Umbrella motion of 4-aminothiazole

Let x measure the pyramidal distortion at the N of NH₂ in 4-aminothiazole (SMILES Nc1cscn1), as mass-weighted distance from planarity along a relaxed path, in units of 0.62 √u Å. In cm⁻¹, on the whole line,

H = −43.9 d²/dx² + V, V = −1230.8x² + 663.2x⁴.

V was fitted to MP2/def2-TZVP energies for |x| ≤ 1.3 (rms error 20 cm⁻¹); the rounded numbers define H. Bound the lowest even and odd levels, E₀ and E₁, and their difference δ. All claims are about this model, not about experiment.

Bounds, including derived ones and any figure marked "at most", are rounded outwards (lower ones down, upper ones up). Widths, ratios and the percentage come from the printed numbers.

V has minima of −571.0 at x = ±0.963, with harmonic quantum 657.5. A tangent to V as a function of x² is an oscillator that lies under it:

V ≈ −582.3 + 12.0368x² + 663.2(x² − 0.937)².

Dropping the last term gives E₀ ≥ −560, from −582.3 + √(43.9·12.0368). That falls short of the best upper bound below by 96% of the zero-point energy, 285.5. The tangent at x² = 1 gives E₁ ≥ −469, from −663.2 + 3√(43.9·95.6).

Bazley and Fox keep part of what was dropped: R² ≥ RPR for any projector P. For that take

V = −5577.512 + 2615.76x² + 663.2(x² − 2.9)².

Its oscillator has states |n⟩ at −5577.512 + 338.869(2n + 1), and R = x² − 2.9 has ⟨n|R|n⟩ = 0.06477(2n + 1) − 2.9 and ⟨n + 2|R|n⟩ = 0.06477√((n + 1)(n + 2)). The rest of V is 663.2R². With P on the first N states of a given parity, only finitely many levels move. For N = 1, R|0⟩ = −2.835|0⟩ + 0.0916|2⟩, so the even block is

[92.5, −172.2; −172.2, −3877.6],

with lowest eigenvalue at least −3886; the first unmoved even level is −2528. The smaller of the two bounds E₀, and is still below the tangent bound. Upper ends in the table are Ritz values in the same N + 1 states.

N | E₀ | E₁ | δ | width/final δ | time
1 | [−3886, −73] | [−3212, −28] | [−3139, 3858] | 250 | 8 ms
2 | [−2543, −192] | [−1880, −188] | [−1688, 2355] | 140 | 8 ms
4 | [−297, −283] | [−258.7, −257.3] | [24, 40] | 0.57 | 8 ms
6 | [−285.79, −285.51] | [−257.698, −257.627] | [27.81, 28.17] | 0.013 | 10 ms
8 | [−285.5316, −285.5296] | [−257.63482, −257.63390] | [27.8947, 27.8977] | 0.00011 | 10 ms
10 | [−285.529798, −285.529780] | [−257.633996, −257.633984] | [27.895784, 27.895814] | 1.1×10⁻⁶ | 10 ms

The two brackets separate at N = 4. At N = 4 the lower bound on E₀ is off by at most 12 and the upper one by at most 2.6. The last row also gives E₂ in [126.63725, 126.63732] and E₃ in [372.83591, 372.83608]. Since E₀ < V(0) = 0, the ground state of 4-aminothiazole dips at planarity; the higher eigenvalues of the last row's matrices show that exactly 2 levels lie below the barrier. The splitting is 836.29 to 836.30 GHz. E₃ − E₂ is 8.8 times δ. The semiclassical estimate 657.5·exp(−1.716)/√(eπ) = 40.5, with the barrier integral at the harmonic level, is 1.45 times δ.

With the same V and other masses, and R chosen afresh for each:

change | kinetic coefficient | N | E₀ | δ | lower end/27.895784
D for H on the N of NH₂ | 25.2 | 10 | [−341.032, −341.031] | [6.1107, 6.1109] | 0.219
T for H on the N of NH₂ | 18.6 | 10 | [−369.615, −369.614] | [2.1596, 2.1597] | 0.0774

Gaps and ratios use the printed bounds unless stated. Intermediate decimals and uncertified values are each rounded from full precision. The final bounds are the row N = 10, and the worked block is the row N = 1.